Choosing moments to bound the energy of a seven-site piece of the triangular lattice in the attractive Hubbard model

The sites, with one orbital each, lie on a triangular grid:

 1   2   3   4
   5       6   7

The nine nearest-neighbour bonds are 1–2–3–4, 6–7, 1–5, 2–5, 3–6, 4–6 and 4–7. The Hamiltonian is H = −t Σ hᵢⱼ + U Σ nᵢ↑nᵢ↓, where hᵢⱼ = Σσ (c†ᵢσ cⱼσ + h.c.) hops along a bond. Here t = 1 and U = −4, so energies are in units of t.

E₀ is the lowest energy of this finite lattice model with six electrons. Which of nine families of constraints raise a lower bound on it most cheaply?

Bounds are rounded outwards (lower ones down, upper ones up). Unless stated otherwise, gaps and percentages come from the printed numbers.

The one-electron levels are −2.709, −2, −0.194, 1 (three times) and 1.903, so six free electrons close a shell below a gap of 1.194, at a total of −9.81. With the interaction, the best determinant found gives E₀ ≤ −15.9564, and a Lanczos vector of spin 0 over 1225 determinants gives E₀ ≤ −17.0167. Their difference, 1.0603, serves as the correlation energy.

A ground state makes the matrix ⟨A†B⟩ positive semidefinite for A, B in any list of operators, and has ⟨A†(Σnᵢ − 6)⟩ = 0, so the least ⟨H⟩ under these conditions is a lower bound. The first list has 1, cᵢσ, nᵢ, nᵢ↑nᵢ↓, cᵢ↑cᵢ↓, the spins Sᵢ and their adjoints. Averaging over spin rotations and the four permutations of the sites that preserve H leaves 92 unknown moments, and the bound is −21.8065, which up to rounding is the free value plus U for three pairs. No state has the optimal moments found. They make site 2 empty, single and double with probabilities p₀ = 0.580, p₁ = 0.000 and p₂ = 0.420, for which Cauchy–Schwarz limits √(⟨h₁₂⟩² + ⟨h₂₃⟩² + ⟨h₂₅⟩²) to √(8p₁)(√p₀ + √p₂) = 0.00, yet they have √(1.007² + 1.200² + 1.007²) = 1.86.

At site 2 the equations of motion are
  [c₂↑, H] = −c₁↑ − c₃↑ − c₅↑ − 4n₂↓c₂↑,
  [n₂↓c₂↑, H] = −4n₂↓c₂↑ − (n₂↓c₁↑ − S⁻₂c₁↓ + c†₁↓c₂↑c₂↓) − (n₂↓c₃↑ − S⁻₂c₃↓ + c†₃↓c₂↑c₂↓) − (n₂↓c₅↑ − S⁻₂c₅↓ + c†₅↓c₂↑c₂↓).
They suggest some of these nine candidates, each taken together with adjoints, spin-rotated images and i ↔ j:
- Hubbard operators: nᵢ↓cᵢ↑ on the 7 sites
- bond hops: c†ᵢσ cⱼσ′ on the 9 bonds
- charge-dressed electrons: nᵢcⱼ↑ on the 9 bonds
- pair-dressed holes: c†ⱼ↓cᵢ↑cᵢ↓ on the 9 bonds
- spin-dressed Hubbard operators: Sᶻᵢ(nⱼ↓ − ½)cⱼ↑ + S⁻ᵢ(nⱼ↑ − ½)cⱼ↓ on the 9 bonds
- distant hops: c†ᵢσ cₖσ′ on the 5 pairs i, k two bonds apart
- three-site operators: the spin-½ parts of c†cc, one factor per site, on the 9 connected triples
- four-site density matrices: ρ ⪰ 0 on the 9 connected sets of four
- stationarity conditions: ⟨[H, A†B]⟩ = 0, true of any eigenstate, for A and B of the form cᵢ↑ or nᵢ↓cᵢ↑

Each round tries every candidate left. The table gives the share of the remaining gap that it closes, and in brackets the moments that it adds. Of those that close at least 2% and a third of the round's largest share, the best per added moment is kept. A row ends when its family is kept, and too large means over 3500 moments. We stop after six rounds. Figures for sets whose bounds aren't printed use unrounded values.

candidate | round 1 | round 2 | round 3 | round 4 | round 5 | round 6
Hubbard operators | 89% (34)
bond hops | 88% (121) | 24% (111) | 10% (90) | 0.1% (81) | 22% (29) | 7% (29)
charge-dressed electrons | 0% (105) | 60% (118)
pair-dressed holes | 0% (96) | 23% (124) | 59% (171)
spin-dressed Hubbard operators | 20% (120) | 16% (121) | 18% (205) | 7% (271) | 36% (433)
distant hops | 5% (56) | 0% (50) | 1% (38) | 1% (38) | 8% (19) | 0.4% (19)
three-site operators | 9% (389) | 26% (485) | 54% (617) | 54% (643)
four-site density matrices | 99% (2909) | 95% (2878) | 91% (2785) | 85% (2661) | 83% (2379) | too large
stationarity conditions | 0% (42) | 0.5% (31) | 1% (31) | 1% (31) | 10% (12) | 13% (12)

round | added | moments | largest block | seconds for the kept set | E₀ ≥ | gap/correlation energy
1 | Hubbard operators | 126 | 10 | 0.04 | −17.5362 | 49%
2 | charge-dressed electrons | 244 | 20 | 0.09 | −17.2254 | 20%
3 | pair-dressed holes | 415 | 30 | 0.2 | −17.1028 | 8.1%
4 | three-site operators | 1058 | 57 | 1.5 | −17.0564 | 3.7%
5 | spin-dressed Hubbard operators | 1491 | 67 | 2.5 | −17.0422 | 2.4%
6 | stationarity conditions | 1503 | 67 | 2.6 | −17.0390 | 2.1%

The charge-dressed electrons work together with the Hubbard operators: they raise the bound by under 0.001 in round 1, but by 0.3108 in round 2. Once the Hubbard operators are in, the gain from four-site density matrices falls from 4.751 to 0.493. Leaving one family out of the final set multiplies its gap by 65 (Hubbard operators), 4.4 (charge-dressed electrons), 2.7 (pair-dressed holes), 3.4 (three-site operators), 1.61 (spin-dressed Hubbard operators) and 1.14 (stationarity conditions).

Here are some uncertified moments of the optima found, beside the symmetry-averaged trial state's.

moment | round 1 | round 2 | round 6 | trial state
⟨n₁⟩ | 0.839 | 0.814 | 0.767 | 0.759
⟨n₂⟩ | 0.868 | 0.813 | 0.712 | 0.695
⟨n₃⟩ | 1.070 | 1.266 | 1.407 | 1.437
⟨n₄⟩ | 0.681 | 0.565 | 0.537 | 0.530
⟨n₇⟩ | 1.023 | 1.164 | 1.271 | 1.290
⟨n₁↑n₁↓⟩ | 0.330 | 0.309 | 0.274 | 0.268
⟨n₂↑n₂↓⟩ | 0.321 | 0.287 | 0.229 | 0.219
⟨n₃↑n₃↓⟩ | 0.435 | 0.523 | 0.593 | 0.607
⟨n₄↑n₄↓⟩ | 0.233 | 0.168 | 0.153 | 0.149
⟨n₇↑n₇↓⟩ | 0.436 | 0.491 | 0.535 | 0.543
⟨h₁₂⟩ | 0.947 | 0.888 | 0.944 | 0.959
⟨h₁₅⟩ | 1.104 | 1.140 | 1.202 | 1.210
⟨h₂₃⟩ | 0.885 | 0.941 | 0.838 | 0.811
⟨h₃₄⟩ | 0.797 | 0.779 | 0.742 | 0.739
⟨h₄₆⟩ | 0.954 | 0.919 | 0.904 | 0.897
⟨h₄₇⟩ | 0.918 | 0.936 | 0.939 | 0.943

With the multipliers checked in interval arithmetic, the families kept give −17.0390 ≤ E₀ ≤ −17.0167. For other values of U, here is the bracket with the first list and Hubbard operators, and the share of it that one more family closes. Families that would need 1800 moments or more in the original model are left out.

U | −8 | −2 | 1 | 2 | 4 | 8 | 16
E₀ ≤ | −26.910 | −12.991 | −8.542 | −7.501 | −6.030 | −4.599 | −3.629
E₀ ≥ | −27.594 | −13.216 | −8.634 | −7.817 | −6.777 | −5.614 | −4.563
bond hops | 12% | 31% | 44% | 43% | 39% | 32% | 20%
charge-dressed electrons | 59% | 65% | 61% | 48% | 32% | 22% | 20%
pair-dressed holes | 22% | 26% | 14% | 7% | 4% | 4% | 3%
spin-dressed Hubbard operators | 13% | 19% | 21% | 18% | 19% | 31% | 43%
distant hops | 0% | 0% | 0% | 0% | 0% | 0% | 0%
three-site operators | 12% | 42% | 35% | 25% | 17% | 16% | 12%
stationarity conditions | 2% | 0.2% | 0.1% | 0.1% | 1% | 2% | 2%